The monomer–dimer gas on a three-dimensional net with coordination 2, 4 and 6

The infinite net has sites A, B, C and D in each cell (r₁,r₂,r₃). The bonds are A–C, A–C(0,0,−1), B–C, B–C(0,−1,0), B–D, B–D(0,0,−1), C–D, C–D(−1,0,0) and their translates, where a bare letter means cell 0. Dimers cover bonds, no two sharing a site, with activity z = 1. Bound the pressure p = lim (ln Z)/N per site.

Bounds are rounded outwards (lower ones down, upper ones up). Gaps and percentages come from the printed numbers.

By Heilmann–Lieb the matching polynomial's roots are real, with squares x ≤ 4(6 − 1) = 20. So p is the mean of g(x) = ½ ln(1 + x), whose derivatives alternate in sign. By Godsil, ⟨xᵏ⟩ counts closed walks of length 2k on the tree of self-avoiding paths.

From A, the paths of 1, 2, … steps number 2, 10, 26, 94, 292, and the closed walks of 2, 4, … steps 2, 2² + 2×5 = 14, 2³ + 2×2×10 + 2×5² + 26 = 124, then 1218 and 12722.
From B or D, the paths of 1, 2, … steps number 4, 16, 46, 146, 462, and the closed walks of 2, 4, … steps 4, 4² + 2×5 + 2×3 = 32, 4³ + 2×4×16 + 2×5² + 2×3² + 46 = 306, then 3164 and 34244.
From C, the paths of 1, 2, … steps number 6, 14, 52, 160, 496, and the closed walks of 2, 4, … steps 6, 6² + 2×1 + 4×3 = 50, 6³ + 2×6×14 + 2×1² + 4×3² + 52 = 474, then 4838 and 51806.
With one ring of 3 bonds per cell, the mean first departs from that on the tree of all non-reversing paths at k = 3: 304 − 6×1/4 = 605/2.

For k = 0, 1, …, the moments mₖ = ⟨xᵏ⟩ begin 1, 4, 32, 605/2, 3096, 33254, 738235/2, 4196357. The means of (20 − x)xᵏ begin 16, 48, 675/2, 2954, 28666, 591925/2.

A Gauss, Radau or Lobatto rule replaces the spectrum by a few weighted nodes with the same moments up to order K, fixing none, one or both ends of x's range as nodes. The others are the roots of a polynomial that is orthogonal under the weight which vanishes at those ends. The rule integrates a Hermite interpolant of g, whose remainder has one sign, so rules with a node at 0 give lower bounds and the others upper bounds.
K = 1: Lobatto gives (4/5) g(0) + (1/5) g(20), so p ≥ 0.304.
   Gauss gives g(4), so p ≤ 0.805.
K = 2: Radau gives (1/2) g(0) + (1/2) g(8), so p ≥ 0.549.
   Radau gives (16/17) g(3) + (1/17) g(20) ≈ 0.652 + 0.090, so p ≤ 0.742.
K = 3: Lobatto gives (172/375) g(0) + 0.5264 g(225/32) + (31/2075) g(20) ≈ 0 + 0.548 + 0.023, so p ≥ 0.571.
   Gauss, from the roots of 32x² − 349x + 372, gives 0.6707 g(1.197) + 0.3293 g(9.709) ≈ 0.2640 + 0.3904, so p ≤ 0.655.
K = 4: Radau, from the roots of 744x² − 10816x + 30263, gives 0.3571 g(0) + 0.4180 g(3.782) + 0.2249 g(10.76) ≈ 0 + 0.327 + 0.277, so p ≥ 0.604.
   Radau, from the roots of 12384x² − 124256x + 111543, gives 0.6322 g(0.9967) + 0.3636 g(9.037) + 0.004189 g(20) ≈ 0.2186 + 0.4193 + 0.0064, so p ≤ 0.645.
K = 5: Lobatto, from the roots of 111543x² − 1515972x + 3794636, gives 0.3372 g(0) + 0.4052 g(3.309) + 0.25643 g(10.282) + 0.001131 g(20) ≈ 0 + 0.2959 + 0.3107 + 0.0017, so p ≥ 0.608.
   Gauss, from the roots of 21614x³ − 384616x² + 1646968x − 818395, gives 0.5183 g(0.5705) + 0.3204 g(5.820) + 0.1613 g(11.40) ≈ 0.117 + 0.308 + 0.203, so p ≤ 0.628.

Gaps are relative to the last row's midpoint, p ≈ 0.620, and some odd K are skipped.
K | p ≥ | p ≤ | gap/p
6 | 0.6158 | 0.6256 | 1.6%
7 | 0.6168 | 0.6218 | 0.81%
8 | 0.6186 | 0.6213 | 0.44%
10 | 0.61937 | 0.62010 | 0.12%
12 | 0.61957 | 0.61978 | 0.034%
14 | 0.619631 | 0.619692 | 0.0098%
These rules and 14 exact moments took 2 s. The Mayer series begins 2 − 8 + 605/12 − 387 ≈ −342.6, with growing terms. Over a range of z, K = 8 gives:
z | p ≥ | p ≤
1/4 | 0.286872 | 0.286898
1/2 | 0.43483 | 0.43520
1 | 0.6186 | 0.6213
2 | 0.832 | 0.844
4 | 1.067 | 1.101
10 | 1.399 | 1.486

The covered share of the sites is ρ = ⟨zx/(1 + zx)⟩. Its derivatives in x alternate too, and the rules without the top node are Padé approximants. These are the first few.
ρ ≤ 4z/(1 + 4z) = 0.8000
ρ ≥ 4z/(1 + 8z) ≥ 0.4444
ρ ≤ (128z + 372z²)/(32 + 349z + 372z²) ≤ 0.6641
ρ ≥ (2976z + 19456z²)/(744 + 10816z + 30263z²) ≥ 0.5363
ρ ≤ (86456z + 846816z² + 818395z³)/(21614 + 384616z + 1646968z² + 818395z³) ≤ 0.6100
K = 14 gives 0.58196 ≤ ρ ≤ 0.58245. The Bethe approximation, which ignores rings, gives p ≈ 0.62046, and that lies 0.12% of p above the upper bound.